Moment hierarchy for the mixed-spin (1/2, 1) Heisenberg model on a modulated honeycomb lattice, J = (1, 0.5, 1, 0.8)

Spins 1/2 (A sites) and 1 (B sites) sit on an infinite honeycomb lattice with a periodic pattern of couplings. Its 2D cell has eight sites (A1 to A4, B1 to B4), and B4(0,−1) is B4 shifted by (0,−1) cells. Each cell's twelve bonds form four symmetry classes:
class 1, J₁ = 1: A1–A2, A3–A4 (making dimers)
class 2, J₂ = 0.5: A1–B4(0,−1), A2–B1, A3–B3, A4–B2(0,1) (making dimers)
class 3, J₃ = 1: B1–B4, B2–B3 (making dimers)
class 4, J₄ = 0.8: A1–B2, A2–B3(−1,0), A3–B1, A4–B4(1,0) (making dimers)
H = Σ J Sᵢ·Sⱼ counts each bond once, with ħ = 1. Bound the ground-state energy per site, e.

Bounds and proved ranges are rounded outwards (lower ends down, upper ends up). Gaps and percentages come from the printed numbers.

Let c₁, c₂, c₃, c₄ be the means of ⟨S·S⟩ over each class. Then e = 0.25 c₁ + 0.25 c₂ + 0.25 c₃ + 0.4 c₄. Squares give a first bound. Their four-spin terms cancel by S×S = iS, and an unbonded pair is given its extreme S·S.
Let S be A1's spin, and L₁ the spin of A2, L₂ the spin of B4(0,−1) and L₄ the spin of B2. For U = −2.4 S − 0.5 L₁ − 0.2 L₂ − 0.4 L₄ + iS×(L₁ + 0.4 L₂ + 0.7 L₄) and V = 1.2 + S·(L₁ + 0.4 L₂ + 0.7 L₄),
  0 ≤ U†·U + V² = 5.76 + 7.6 S·L₁ + 3.52 S·L₂ + 5.91 S·L₄ + L₁² + 0.8 L₁·L₂ + 1.45 L₁·L₄ + 0.16 L₂² + 0.58 L₂·L₄ + 0.5275 L₄².
On average S·L₁ = c₁, S·L₂ = c₂, S·L₄ = c₄, L₁² = 0.75, L₁·L₂ ≤ 0.5, L₁·L₄ ≤ 0.5, L₂² = 2, L₂·L₄ ≤ 1 and L₄² = 2, so 7.6 c₁ + 3.52 c₂ + 5.91 c₄ ≥ −9.59.
Let S be B1's spin, and L₂ the spin of A2, L₃ the spin of B4 and L₄ the spin of A3. For U = −2.5 S − 0.5 L₂ − L₃ − 0.8 L₄ + iS×(0.5 L₂ + L₃ + 0.8 L₄) and V = 2.5 + S·(0.5 L₂ + L₃ + 0.8 L₄),
  0 ≤ U†·U + V² = 18.75 + 6.75 S·L₂ + 12S·L₃ + 10.08 S·L₄ + 0.75 L₂² + 3L₂·L₃ + 2.4 L₂·L₄ + 3L₃² + 4.8 L₃·L₄ + 1.92 L₄².
On average S·L₂ = c₂, S·L₃ = c₃, S·L₄ = c₄, L₂² = 0.75, L₂·L₃ ≤ 0.5, L₂·L₄ ≤ 0.25, L₃² = 2, L₃·L₄ ≤ 0.5 and L₄² = 0.75, so 6.75 c₂ + 12c₃ + 10.08 c₄ ≥ −31.2525.
Multiplying by 0.03289 and 0.01988 and adding gives e ≥ −0.93672 + R, with the remainder R = 0.00004 c₁ + 0.00004 c₂ + 0.01144 c₃ + 0.00523 c₄ (rounded away from zero). Since c₁ ≥ −3/4, c₂ ≥ −1, c₃ ≥ −2 and c₄ ≥ −1, R ≥ −0.02818. So e ≥ −0.9649.

Any state bounds e from above. These repeat a unit along the given cell vectors, perhaps with commuting or disjoint gates on top, so that interval arithmetic can evaluate them on the infinite lattice.
optimized unit | repeated by | e ≤
eight unentangled spins | (1,0) (0,1) | −0.6375 + 10⁻⁶
eight spins with 12 commuting gates exp(−iθSᶻSᶻ), one a bond, in local axes | (1,0) (0,1) | −0.8169
two 12-site clusters | (2,−1) (1,1) | −0.8281
two 12-site clusters joined by four 3-site and six 2-site gates | (2,−1) (1,1) | −0.8517

The matrix ⟨P†Q⟩ over any list of operators is positive semidefinite in every state. A ground state averaged over symmetries keeps its energy, so entries can be equated under translations and 4 point operations, and many vanish or coincide by spin symmetries and time reversal. Optimizing over the remaining entries, or moments, is a semidefinite program, whose dual certificate is verified in interval arithmetic. Lists are centred on A1 and B1, with 1 included, and reach is the sum of an operator's sites' distances from the centre, in bonds. For example, with A1, A2, B4(0,−1) as sites 0 to 2, the matrix's real part, summed over components, includes
P \ Q | S₀ | S₁ | S₂ | iS₀×S₁ | iS₀×S₂
S₀ | 3/4 | c₁ | c₂ | −c₁ | −c₂
S₁ | c₁ | 3/4 | ⟨S₁·S₂⟩ | c₁ | 0
S₂ | c₂ | ⟨S₁·S₂⟩ | 2 | 0 | c₂
iS₀×S₁ | −c₁ | c₁ | 0 | 3/8 − (1/2)c₁ | (1/2)⟨S₁·S₂⟩
iS₀×S₂ | −c₂ | 0 | c₂ | (1/2)⟨S₁·S₂⟩ | 1 − (1/2)c₂

rung | operators added (how many at each centre) | moments | e ≥ | relative gap to −0.8517 | uncertified c₁, c₂, c₃, c₄ | seconds
1 | Sᵢ to reach 1 (4+4) | 10 | −1.4836 | 74% | −0.75, −1.22, −2.00, −1.22 | <0.1
2 | Sᵢ to reach 4 (31+31) | 120 | −1.4836 | 74% | −0.75, −1.22, −2.00, −1.22 | <0.1
3 | Sᵢ·Sⱼ on bonds to reach 3 (9+9) | 159 | −1.1377 | 34% | −0.40, −0.74, −1.99, −0.88 | <0.1
4 | Sᵢ×Sⱼ on bonds to reach 5 (21+21) | 359 | −0.9075 | 6.6% | −0.40, −0.50, −1.65, −0.68 | <0.1
5 | rank-2 SᵢSⱼ on bonds to reach 3 (9+9) | 359 | −0.9075 | 6.6% | −0.40, −0.50, −1.65, −0.68 | <0.1
6 | products of spins two steps apart to reach 2 (27+27) | 777 | −0.8974 | 5.4% | −0.39, −0.48, −1.63, −0.68 | 0.3
7 | three-spin products to reach 3 (36+36) | 1365 | −0.8926 | 4.8% | −0.38, −0.49, −1.63, −0.67 | 0.8
8 | Sᵢ to reach 5 (46+46); Sᵢ×Sⱼ on bonds to reach 9 (57+57); products of spins two steps apart to reach 4 (81+81); three-spin products to reach 5 (48+48) | 4327 | −0.8852 | 3.9% | −0.38, −0.48, −1.62, −0.67 | 15
Rank 2 is the symmetric traceless part of the tensor product, and pairs two steps apart get all three products. Three-spin products live on connected triples, as Sᵢ(Sⱼ·Sₖ) and Sᵢ·(Sⱼ×Sₖ). The levels of a two-arm star require c₁ + c₄ ≥ −1.25, but rungs 1, 2 and 3 have −1.97, −1.97 and −1.28. Rung 4 has −1.08.

Starting from rung 7's −0.8926, each group of operators is either dropped or extended by one shell, and the extensions' gains were used to choose rung 8:
operators | e ≥ if dropped | next reach (how many) | moments | e ≥ if extended
Sᵢ | −0.9059 | 5 (46+46) | 1735 | −0.8909
Sᵢ·Sⱼ on bonds | −0.8932 | 5 (21+21) | 1520 | −0.8924
Sᵢ×Sⱼ on bonds | −0.9114 | 7 (36+36) | 1791 | −0.8886
rank-2 SᵢSⱼ on bonds | −0.8926 | 5 (21+21) | 1520 | −0.8926
products of spins two steps apart | −0.8952 | 4 (81+81) | 2301 | −0.8905
three-spin products | −0.8974 | 5 (48+48) | 1921 | −0.8911
Dropping Sᵢ×Sⱼ on bonds costs most, 0.0188 or 46% of that rung's gap. Of the extensions that were run, that of Sᵢ×Sⱼ on bonds gains most, 0.004 or 9.8% of that rung's gap. Adding Sᵢ·Sⱼ on bonds gained 0.3459 at first, but only 0.0006 of that is lost by dropping them now.

Rung 8 raises the −0.9649 worked out above to −0.8852, with a separate certificate that isn't printed. So −0.8852 ≤ e ≤ −0.8517, which is 0.2142 to 0.2477 below the unentangled state's −0.6375. Quantum Monte Carlo on 960 sites at temperature 1/20 gives an uncertified −0.8638 ± 0.0002, 64% of the way from the lower bound to the upper. Minimizing and maximizing a mean under rung 7 and e ≤ −0.8517 bounds it too.
symmetry-averaged mean | rung 8, uncertified | best trial state | proved range
c₁ | −0.377 | −0.361 | −0.599 to −0.110
c₂ | −0.477 | −0.416 | −0.753 to −0.159
c₃ | −1.621 | −1.590 | not run
c₄ | −0.666 | −0.650 | −0.900 to −0.369
S·S on A1–B1 (2 steps) | 0.320 | not run | −0.052 to 0.471
S·S on A1–B3 (2 steps) | 0.430 | not run | ≥ 0.226
S·S on A1–A3 (3 steps) | −0.187 | not run | −0.387 to 0.067
S·S on A1–B2(−1,0) (3 steps) | −0.346 | not run | not run
S·S on A1–A4 (4 steps) | 0.165 | not run | not run

At other values of J₃, rung 7 and a state with commuting gates, its repeating unit and angles chosen afresh for each row, give these bounds, beside the rung's uncertified means:
J₃ | e ≥ | e ≤ | relative gap | c₁ | c₂ | c₃ | c₄ | S·S on A1–B1
0.25 | −0.6101 | −0.5734 | 6.4% | −0.30 | −0.56 | −1.31 | −0.78 | 0.37
0.5 | −0.6975 | −0.6471 | 7.8% | −0.33 | −0.54 | −1.47 | −0.74 | 0.35
0.75 | −0.7927 | −0.7294 | 8.7% | −0.35 | −0.51 | −1.57 | −0.71 | 0.34
1.25 | −0.9959 | −0.9077 | 9.7% | −0.41 | −0.46 | −1.68 | −0.64 | 0.32
1.5 | −1.1018 | −1.0009 | 10% | −0.43 | −0.44 | −1.71 | −0.60 | 0.31
2 | −1.3201 | −1.1915 | 11% | −0.48 | −0.40 | −1.78 | −0.53 | 0.28